Confining the equilibrium size of ²T₂ in three electrons on four charges 3/4 (regular tetrahedron)

Three electrons move in the continuum around fixed point charges: X(1), X(2), X(3) and X(4) form a regular tetrahedron of edge R. In atomic units Ĥ = h₁ + h₂ + h₃ + 1/r₁₂ + 1/r₁₃ + 1/r₂₃ + C/R, with h = −∇²/2 − (3/4)/r_X(1) − (3/4)/r_X(2) − (3/4)/r_X(3) − (3/4)/r_X(4). Here C/R is the centres' exact repulsion, so C is 6·(9/16)/1 = 3.375. The point group is Td, with X(1) at (0.35, 0.35, 0.35)R, X(2) at (−0.35, −0.35, 0.35)R, X(3) at (0.35, −0.35, −0.35)R and X(4) at (−0.35, 0.35, −0.35)R. E(R) is the lowest level in ²T₂ (transforming like z). Where is its minimum, with the shape held fixed?

Bounds are rounded outwards (lower ones down, upper ones up), and each chord's constant term comes from its rounded slope. Gaps and percentages come from the printed numbers, and the gaps are rounded up.

At each size, h is replaced by certified lower bounds on its levels, and 1/r₁₂ by the smaller (Q r₁₂ Q)⁻¹ on a set Q of orbital pairs. That is Bazley's lower bound on E, and it also gives a ρ below the next level. A normalized ψ of K correlated Gaussians gives the upper bound λ, with residual r = (Ĥ − λ)ψ. For a shift c that makes Ĥ + c positive, (Ĥ − E)(Ĥ − ρ)/(Ĥ + c) ≥ 0. This weighted form of Temple's inequality puts E within the gap μ(ρ + c)/(ρ − λ) of λ, for a certified μ ≥ ⟨r|(Ĥ + c)⁻¹|r⟩, rounded up far enough to cover the rounding of λ. An uncertified scan with a small basis locates the well and guides the choice of sizes. At R = 2.11, where ρ = −1.186 and c = 4.631:

K | λ | weighted gap
16 | −1.128 | no bound
32 | −1.131 | no bound
64 | −1.132 | no bound

The well's lowest upper bound is U = −1.132, at R = 2.11. Other sizes, each with its own c, can do with fewer Gaussians where they lie well above that:

R | Bazley | ρ | K | λ | weighted gap | best lower bound L | seconds
0.8 | −0.4433 | −0.445 | 64 | −0.327 | no bound | −0.4433 | 43
1.4 | −1.1011 | −1.102 | 64 | −1.035 | no bound | −1.1011 | 40
2.11 | −1.1849 | −1.186 | 64 | −1.132 | no bound | −1.1849 | 45
3.7 | −1.0563 | −1.026 | 32 | −1.0468 | 0.00214·2.522/0.0208 ≤ 0.2595 | −1.0563 | 37
7.5 | −0.9146 | −0.805 | 16 | −0.9096 | 0.00246·2.725/0.1046 ≤ 0.0641 | −0.9146 | 17
16 | −0.8685 | −0.739 | 16 | −0.8668 | 0.00117·3.031/0.1278 ≤ 0.0278 | −0.8685 | 17

Scaling lengths by R turns R²Ĥ into a kinetic energy plus R times a fixed potential, so R²E is concave and lies above its chords. Between sizes a and b, R²(E − U) is therefore at least its own chord less |U|(R − a)(b − R). Give each size with L > U the reach w = R√((L − U)/|U|), rounded down. By Cauchy–Schwarz, E stays above U between two sizes whose reaches add up to more than the step between them:

R | L − U | w | w + next w, against the step
0.8 | 0.6887 | 0.623 | 0.854 > 0.6
1.4 | 0.0309 | 0.231 | —
2.11 | −0.0529 | no reach | —
3.7 | 0.0757 | 0.956 | 4.236 > 3.8
7.5 | 0.2174 | 3.28 | 10.99 > 8.5
16 | 0.2635 | 7.71 | —

For small R, uniting the centres and dropping the electrons' repulsion (each at least a 1s level, charge 3) gives E ≥ −13.5 + 3.375/R, which is at least 3.37 up to R = 0.2. Its reach there is 0.398, and 1.021 > 0.6 joins it to R = 0.8. Over R ≤ 16, then, E is lowest between R = 1.4 and 3.7 (±45%), which proves a local minimum. The chords there, rounded down to R²E ≥ 3.9884 − 4.3904R and 6.9143 − 5.7771R, keep E above −1.209 and −1.207, so that minimum is in [−1.209, −1.132]. Reaching R = 16 from there costs at least 0.2635. The minimum is between 0.288 and 0.366 below separated centres with one 1s electron on a charge 3/4, one 1s electron on another charge 3/4 and one 1s electron on another charge 3/4 (−9/32 − 9/32 − 9/32 = −0.84375), a depth known to ±12%. Other ways of breaking up, or of changing shape, may lie lower.